Ground-space overlaps and the gap of a qutrit chain with a matrix-product ground state

On an infinite chain with the states |0⟩, |1⟩, |2⟩, Ω has amplitudes ⋯A(s₁)A(s₂)⋯, where
A(0) = [[1,−1], [1,0]]
A(1) = [[2,−1], [1,−2]]
A(2) = [[1,1], [2,1]]
In H = Σhᵢ, each h projects 2 adjacent sites on the kernel of their density matrix in Ω. Bound the bulk gap Δ.

All bounds are rounded outwards (lower ones down, upper ones up). Percentages come from the printed bounds.

The entries of A(s₁)A(s₂) give the 2-site states that occur in Ω:
(1,1): |01⟩ − |02⟩ + |10⟩ + 3|11⟩ + 2|20⟩ + 3|21⟩ + 3|22⟩
(1,2): −|00⟩ + |01⟩ − 2|10⟩ + |12⟩ − |20⟩ − 3|21⟩ + 2|22⟩
(2,1): |00⟩ + 2|01⟩ + |02⟩ − |10⟩ − 3|12⟩ + 3|20⟩ + 5|21⟩ + 4|22⟩
(2,2): −|00⟩ − |01⟩ + |02⟩ − |10⟩ + 3|11⟩ − |12⟩ − 2|20⟩ − 4|21⟩ + 3|22⟩
They span 4 of 9 dimensions. Products of length 2 span all 2×2 matrices and 3 sites have exactly 4 zero-energy states. So on any longer stretch those differ only by their end indices, and Ω is the infinite chain's only one.

Lower bounds. Let εₘ be the least nonzero level of m consecutive terms with open ends. Terms more than 1 apart commute, so their products are ≥ 0, and ‖h‖ ≤ 1. Squaring the block and adding its translates, as Knabe did, then gives Δ ≥ (mεₘ − 1)/(m − 1). Gosset and Mozgunov's weights j(m + 1 − j) on the terms give (35/32)(ε₅ − 1/7) at m = 5. A semidefinite program also finds a γ for which H² − γH splits into positive m-term pieces and positive distant products, so Δ ≥ γ.
m | largest matrix | εₘ ≥ | Knabe | Gosset–Mozgunov | unknowns in the program | γ | seconds
2 | 27 | 0.2745 | none | none | 15 | 0.153 | 0.02
3 | 81 | 0.2785 | none | none | 276 | 0.2431 | 0.1
4 | 243 | 0.2711 | 0.0281 | 0.0846 | 3003 | 0.24489 | 9.7
5 | 729 | 0.2656 | 0.082 | 0.134 | – | not run | 0.5

The transfer map E(X) = ΣA(s)XA(s)ᵀ is [[6,−2,−2,3], [5,−3,0,3], [5,0,−3,3], [6,0,0,5]] on X₁₁,X₁₂,X₂₁,X₂₂. From (x + 3)(x + 1)(x − 1)(x − 8) = 0 its top eigenvalue is λ = 8, with left eigenvector L = [[11,−2], [−2,7]] and right R = [[1,1], [1,2]]. The next in modulus is −3, so the correlation length is 1.02.

Inner products of n-site ground states are entries of Eⁿ:
E²: [[34,−6,−6,21], [33,−1,−10,21], [33,−10,−1,21], [66,−12,−12,43]]
E³: [[270,−50,−50,171], [269,−63,−36,171], [269,−36,−63,171], [534,−96,−96,341]]
E⁴: [[2146,−390,−390,1365], [2145,−349,−430,1365], [2145,−430,−349,1365], [4290,−780,−780,2731]]
E⁵: [[17166,−3122,−3122,10923], [17165,−3243,−3000,10923], [17165,−3000,−3243,10923], [34326,−6240,−6240,21845]]
They fix δ = ‖G_XY G_YZ − G_XYZ‖, where G projects on the zero-energy states of adjacent stretches X, Y, Z. Following Fannes, Nachtergaele and Werner, cover the chain by blocks XY of m terms, s = |X| = |Z| sites apart. Each is at least εₘ(1 − G), and those projectors add up to an operator with gap at least 1 − 2δ. Averaging over the s placements gives Δ ≥ (s/m)εₘ(1 − 2δ):
2+1+2 sites: δ ≤ 0.566, no bound
2+2+2 sites: δ ≤ 0.164, Δ ≥ (2/3)·0.2785·0.672 ≥ 0.124
3+2+3 sites: δ ≤ 0.167, Δ ≥ (3/4)·0.2711·0.666 ≥ 0.135
3+3+3 sites: δ ≤ 0.0653, Δ ≥ (3/5)·0.2656·0.8694 ≥ 0.138
Nachtergaele's martingale method instead sorts an excitation by the leftmost site Z at which it leaves the ground space. If YZ has n sites and m terms, X is infinite and δ√n < 1, then Δ ≥ εₘ(1 − δ√n)²/m:
∞+2+1 sites: δ ≤ 0.156, δ√3 ≤ 0.271, Δ ≥ 0.2745·0.729²/2 ≥ 0.0729
∞+3+1 sites: δ ≤ 0.0632, δ√4 ≤ 0.127, Δ ≥ 0.2785·0.873²/3 ≥ 0.0707
∞+4+1 sites: δ ≤ 0.0225, δ√5 ≤ 0.051, Δ ≥ 0.2711·0.949²/4 ≥ 0.0610
∞+5+1 sites: δ ≤ 0.0085, δ√6 ≤ 0.021, Δ ≥ 0.2656·0.979²/5 ≥ 0.0509

One site has density matrix [[18,−2,8], [−2,53,−20], [8,−20,97]]/168. A single mode Σₓe^(ikx)(Oₓ − ⟨O⟩)Ω is orthogonal to Ω, so Δ is at most its energy f/S, where f and S are the Fourier sums over all x of ⟨O₀†HOₓ⟩ and of the connected Cₓ = ⟨O₀†Oₓ⟩. Cₓ and S come from unrounded values:
O | ⟨O⟩ | C₀, C₁, C₂ | f | k | S | Δ ≤
|0⟩⟨0| | 3/28 | 75/784, 67/9408, −0.00190 | 0.147 + 0.00415 cos k | 0 | 0.106 | 1.43
|0⟩⟨1| | −1/84 | 0.315, −0.0321, 0.00330 | 0.446 − 0.00149 cos k | π | 0.387 | 1.16
|0⟩⟨2| | 1/21 | 0.575, −0.0105, −0.0152 | 0.854 + 0.0346 cos k | 2π/3 | 0.607 | 1.38
|1⟩⟨0| | −1/84 | 755/7056, −0.0321, 0.00330 | 0.09548 − 0.03587 cos k | π | 0.1791 | 0.734
|1⟩⟨1| | 53/168 | 0.216, 145/3528, −0.00726 | 0.266 + 0.0733 cos k | π/3 | 0.263 | 1.16
|1⟩⟨2| | −5/42 | 0.563, −0.0387, 0.0577 | 0.330 + 0.0584 cos k | π | 0.808 | 0.337
|2⟩⟨0| | 1/21 | 185/1764, −0.0105, −0.0152 | 0.11388 − 0.018032 cos k | π/2 | 0.13290 | 0.857
|2⟩⟨1| | −5/42 | 0.301, −0.0387, 0.0577 | 0.294 − 0.000676 cos k | π | 0.546 | 0.540
|2⟩⟨2| | 97/168 | 0.244, 593/7056, −0.0168 | 0.2769 + 0.2189 cos k | 2π/3 | 0.1796 | 0.933
Optimizing a plane wave of one tensor that replaces the A's on 1, 2, 3, 4, 5 sites (8, 24, 72, 216, 648 parameters, 2 s) gives Δ ≤ 0.2489, 0.24525, 0.24512, 0.24512, 0.24511 at k = π.

So 0.24489 ≤ Δ ≤ 0.24511, a width of 0.090% of the upper bound. Overlapping blocks reach 56% of the upper bound, and the martingale method 30%.